What does it cost to align the spins of Cs³²⁺?

Cs³²⁺ (vanadium-like caesium) has 23 electrons and a fixed nucleus, with H = Σᵢ(−½∇ᵢ² − 55/rᵢ) + W (continuum, nonrelativistic, atomic units), where W sums 1/rᵢⱼ over 253 pairs. Bound the lowest energy E(S) at total spin S = 1/2, 5/2, 7/2, 11/2, 13/2, 15/2, 17/2, 21/2 and 23/2, and compare it with the ground state's, E₀.

Bounds, including those on the percentage cost of full polarization, are rounded outwards (lower ones down, upper ones up). Gaps and percentages come from the printed numbers.

The Hartree–Fock determinant [Ar] 3d⁵ ⁶S gives E₀ ≤ −6871. A multiplet of spin S or more has a component with 23/2 + S electrons up and 23/2 − S down, which fill levels separately. Without W, shell n holds n² of each at −1512.5/n²:

S | up, by shell | down, by shell | Σ 1/(2n²) | E(S) ≥
1/2 | 1 + 4 + 7 | 1 + 4 + 6 | 49/18 | −8235
5/2 | 1 + 4 + 9 | 1 + 4 + 4 | 49/18 | −8235
7/2 | 1 + 4 + 9 + 1 | 1 + 4 + 3 | 259/96 | −8162
11/2 | 1 + 4 + 9 + 3 | 1 + 4 + 1 | 763/288 | −8015
13/2 | 1 + 4 + 9 + 4 | 1 + 4 | 21/8 | −7941
15/2 | 1 + 4 + 9 + 5 | 1 + 3 | 81/32 | −7658
17/2 | 1 + 4 + 9 + 6 | 1 + 2 | 39/16 | −7374
21/2 | 1 + 4 + 9 + 8 | 1 | 9/4 | −6807
23/2 | 1 + 4 + 9 + 9 | 0 | 57/32 | −5389

This already excludes S ≥ 21/2 for the ground state. Smearing the 23 electrons to Gaussians of width s lowers their repulsion, and their difference from a screening charge (charges q shaped like exp(−r²/a²)) has a positive Coulomb energy. Dropping that square gives Onsager's inequality W ≥ Σᵢu(rᵢ) − D, with u(r) = maxₛ[Σq erf(r/√(a² + s²))/r − 1/(√(2π)s)] and D = ΣΣqq′/√(π(a² + a′²)). That leaves independent electrons, whose lowest levels we add up. In −½∇² − 55/r + u with no condition on the spin, (q, a) = (1.9, 0.028), (6.8, 0.085), (14.1, 0.24) gives D ≤ 1311.87 and, per electron, the lower bounds 1s² −1330.76, 2s² −251.29, 2p⁶ −241.60, 3s² −88.43, 3p⁶ −84.36, 3d⁵ −77.02, so E₀ ≥ −5681.82 − 1311.87 ≥ −6994.

Refitting the screening for each S, and taking a determinant of that spin, brackets each excitation energy:

S | determinant | E(S) ≤ | E(S) ≥ | E(S) − E₀
1/2 | [Ar] 3d⁵ | −6870 | −6994 | 0 to 124
5/2 | [Ar] 3d⁵ | −6871 | −6994 | 0 to 123
7/2 | [Ne] 3s² 3p⁵ 3d⁵ 4s | −6833 | −6954 | 0 to 161
11/2 | [Ne] 3s² 3p³ 3d⁵ 4s 4p² | −6752 | −6867 | 4 to 242
13/2 | [Ne] 3s 3p³ 3d⁵ 4s 4p³ | −6708 | −6819 | 52 to 286
15/2 | 1s² 2s² 2p⁵ 3s 3p³ 3d⁵ 4s 4p³ 4d | −6506 | −6610 | 261 to 488
17/2 | 1s² 2s² 2p⁴ 3s 3p³ 3d⁵ 4s 4p³ 4d² | −6300 | −6396 | 475 to 694
21/2 | 1s² 2s 2p³ 3s 3p³ 3d⁵ 4s 4p³ 4d⁴ | −5868 | −5947 | 924 to 1126
23/2 | 1s 2s 2p³ 3s 3p³ 3d⁵ 4s 4p³ 4d⁵ | −4551 | −4610 | 2261 to 2443

Here are the certificates for four of these rows. For S = 7/2, (q, a) = (1.7, 0.027), (5.9, 0.077), (10.3, 0.2), (5, 0.36) and D ≤ 1277.04 (the unrounded sum of self-energies near 42.7, 180, 212, 27.7 and cross terms near 139, 97.9, 26.6, 320, 90.4, 141). For S = 11/2, (q, a) = (1.7, 0.027), (5.8, 0.078), (9.6, 0.19), (5.9, 0.44) and D ≤ 1221.92 (the unrounded sum of self-energies near 42.7, 172, 194, 31.6 and cross terms near 135, 96.0, 25.7, 306, 86.4, 133). For S = 17/2, (q, a) = (1.6, 0.027), (4.5, 0.077), (8.8, 0.19), (8, 0.46) and D ≤ 1039.22 (the unrounded sum of self-energies near 37.8, 105, 163, 55.5 and cross terms near 99.6, 82.8, 31.3, 218, 87.1, 160). For S = 23/2, (q, a) = (1.2, 0.038), (3.2, 0.087), (7.6, 0.19), (11, 0.45) and D ≤ 833.46 (the unrounded sum of self-energies near 15.1, 47.0, 121, 107 and cross terms near 45.6, 53.1, 33.0, 131, 86.7, 193). Lower bounds on the filled levels:

subshell | S = 7/2 | S = 11/2 | S = 17/2 | S = 23/2
1s | 1↑ 1↓ −1332.73 | 1↑ 1↓ −1336.60 | 1↑ 1↓ −1356.04 | 1↑ −1391.26
2s | 1↑ 1↓ −253.19 | 1↑ 1↓ −256.11 | 1↑ 1↓ −267.42 | 1↑ −282.45
2p | 3↑ 3↓ −243.53 | 3↑ 3↓ −246.60 | 3↑ 1↓ −259.37 | 3↑ −277.09
3s | 1↑ 1↓ −89.52 | 1↑ 1↓ −91.34 | 1↑ −95.84 | 1↑ −100.92
3p | 3↑ 2↓ −85.51 | 3↑ −87.42 | 3↑ −92.34 | 3↑ −98.10
3d | 5↑ −78.36 | 5↑ −80.47 | 5↑ −86.13 | 5↑ −92.59
4s | 1↑ −44.64 | 1↑ −45.28 | 1↑ −46.93 | 1↑ −48.53
4p | empty | 2↑ −43.58 | 3↑ −45.35 | 3↑ −47.13
4d | empty | empty | 2↑ −42.64 | 5↑ −44.51

So E(7/2) ≥ −5676.05 − 1277.04 ≥ −6954, E(11/2) ≥ −5644.75 − 1221.92 ≥ −6867, E(17/2) ≥ −5356.17 − 1039.22 ≥ −6396 and E(23/2) ≥ −3775.62 − 833.46 ≥ −4610. As −6867 > −6871, every ground state of Cs³²⁺ has S ≤ 9/2. S = 7/2 is not excluded: its determinant is 38 above the best one, but its gap is 121. Between neighbouring rows the bounds prove E(13/2) < E(15/2), E(15/2) < E(17/2), E(17/2) < E(21/2) and E(21/2) < E(23/2).

Each gap, split by evaluating the steps in the determinant, against its exchange energy X (uncertified):

S | gap | smearing loss | dropped square | the rest | X | gap/X
1/2 | 124 | 56 | 67 | 1 | 136 | 0.91
5/2 | 123 | 55 | 67 | 1 | 137 | 0.90
7/2 | 121 | 54 | 65 | 2 | 136 | 0.89
11/2 | 115 | 51 | 63 | 1 | 134 | 0.86
13/2 | 111 | 49 | 61 | 1 | 134 | 0.83
15/2 | 104 | 45 | 57 | 2 | 129 | 0.81
17/2 | 96 | 42 | 52 | 2 | 125 | 0.77
21/2 | 79 | 34 | 43 | 2 | 120 | 0.66
23/2 | 59 | 21 | 36 | 2 | 108 | 0.55

From S = 1/2 to 23/2 the antiparallel pairs, which no Fermi hole keeps apart, go from 132 to 0, and the smearing loss from 41% to 19% of X. Full polarization costs between 32.9% and 35.0% of the total binding energy.